16 repelling beads joined by 32 springs into a circulant graph

Classical beads a to p move in three dimensions. Each of the springs ab, ae, ai, ao, bc, bn, bp, cd, ci, ck, de, dl, dp, ef, eh, fg, fo, fp, gh, gj, gm, hi, hl, ij, jk, jo, kl, kn, lm, mn, mp, no has the energy r²/2, and each of the 120 pairs of beads adds 1/r, r being their distance. Springs can cross. Enclose the lowest energy E₀.

Bounds are rounded outwards (lower ones down, upper ones up) after allowing for numerical error, which can move even a round value, the best c is rounded down, and energies in other dimensions are rounded up. Unless stated otherwise, gaps come from the printed bounds.

For any w > 0, 1/r ≥ m(w) − wr²/2 with m = (3/2)w^(1/3), and equality at w = 1/r³. Giving each pair a weight w leaves Σ m(w) plus a quadratic form in the positions, with the matrix Ω = L − L(w), where L is the springs' graph Laplacian and L(w) that of the weights. So Ω ⪰ 0 proves E₀ ≥ Σ m(w).

Equal weights. The degrees are 4, 4, 4, 4, 4, 4, 4, 4, 4, 4, 4, 4, 4, 4, 4, 4, and det(λ − L) = λ(λ − 2)²(λ − 4)(λ² − 12λ + 34)²(λ⁴ − 16λ³ + 92λ² − 224λ + 194)². Its lowest nonzero root, 2, must cover the eigenvalue 16w of L(w), so w = 0.125 and E₀ ≥ 89.99.

Paths. There are 32, 56, 32 pairs at graph distances D = 1, 2, 3. Try w = c/D³. By Cauchy–Schwarz a pair's r² is at most D times the sum of r² along a shortest path, so it loads each spring there by c/D², shared equally among such paths. The loads, divided by c, are
ab ae bp cd ci de fo fp gj gm hi hl jk kl mn no: 1 + 4/4 + 3/9 = 2.3333
ai ao bc bn ck dl dp ef eh fg gh ij jo kn lm mp: 1 + 3/4 + 3/9 = 2.0833
Loads up to 1 keep Ω ⪰ 0, so c ≈ 0.4286. The unrounded c gives m ≈ 1.13092, 0.56546, 0.37697 and E₀ ≥ 79.91. Testing Ω directly allows c = 0.6206, for 90.41.

Free weights. E is convex in the Gram matrix of the beads, so its minimum in 15 dimensions is easy to find, and its unrounded distances give the best w, here rounded down.
pairs | D | r | w | m | r in 3D
ab ae bp cd ci de fo fp gj gm hi hl jk kl mn no | 1 | 1.454 | 0.325 | 1.0313 | 1.34–1.73
ai ao bc bn ck dl dp ef eh fg gh ij jo kn lm mp | 1 | 1.366 | 0.391 | 1.0969 | 1.05–1.78
ac af bd bo cl dh ei ep fm gl go hj ik jn km np | 2 | 1.768 | 0.18 | 0.8469 | 1.19–2.19
ad ap be bf ce ch di fn gk gn hk il jl jm mo op | 2 | 2.120 | 0.104 | 0.7054 | 1.38–2.51
ah an bi bm cj cp df dk el eo fj gi gp hm ko ln | 2 | 2.134 | 0.102 | 0.7008 | 1.34–2.49
aj bk cn dm eg fh io lp | 2 | 1.932 | 0.138 | 0.7751 | 1.30–2.25
ag ak bj bl cm co dg dn ej em fi fl ho hp in kp | 3 | 2.359 | 0.0761 | 0.6357 | 1.32–2.73
al am bg bh cf cg dj do ek en fk hn im ip jp lo | 3 | 2.671 | 0.0524 | 0.5613 | 1.15–3.12
Ω has the diagonal 1.401, 1.401, 1.401, 1.401, 1.401, 1.401, 1.401, 1.401, 1.401, 1.401, 1.401, 1.401, 1.401, 1.401, 1.401, 1.401, and exact elimination finds only the positive pivots 1.40, 1.08, 1.12, 1.05, 0.751, 1.07, 1.05, 0.683, 0.266, 0.571, 0.485, 0.03, 0.05, 0.04, 0.01. So E₀ ≥ 95.45. Weights of 14 digits (0.03 s) give 95.57, and with the best of 150 descents in 3D,
95.57 ≤ E₀ ≤ 99.28.

Relative to the upper bound, the gap is 9.4% with equal weights, 20% with paths, 8.9% with the best c and 3.7% with free weights. The relaxed optimum spans 4 dimensions (numerically), with Σx² = 7.89, 7.89, 7.47, 7.47 along its principal axes. The trial has Σx² = 11.3, 11.1, 9.46. Of the gap, from unrounded values, 2.5% is the quadratic form Ω, and the tangents lose 97.5%, led by the rows of al (21.2%), ag (15.8%) and ac (14.8%). The best energies found in 1D (151.82) and in 2D (107.52) obey the same bound.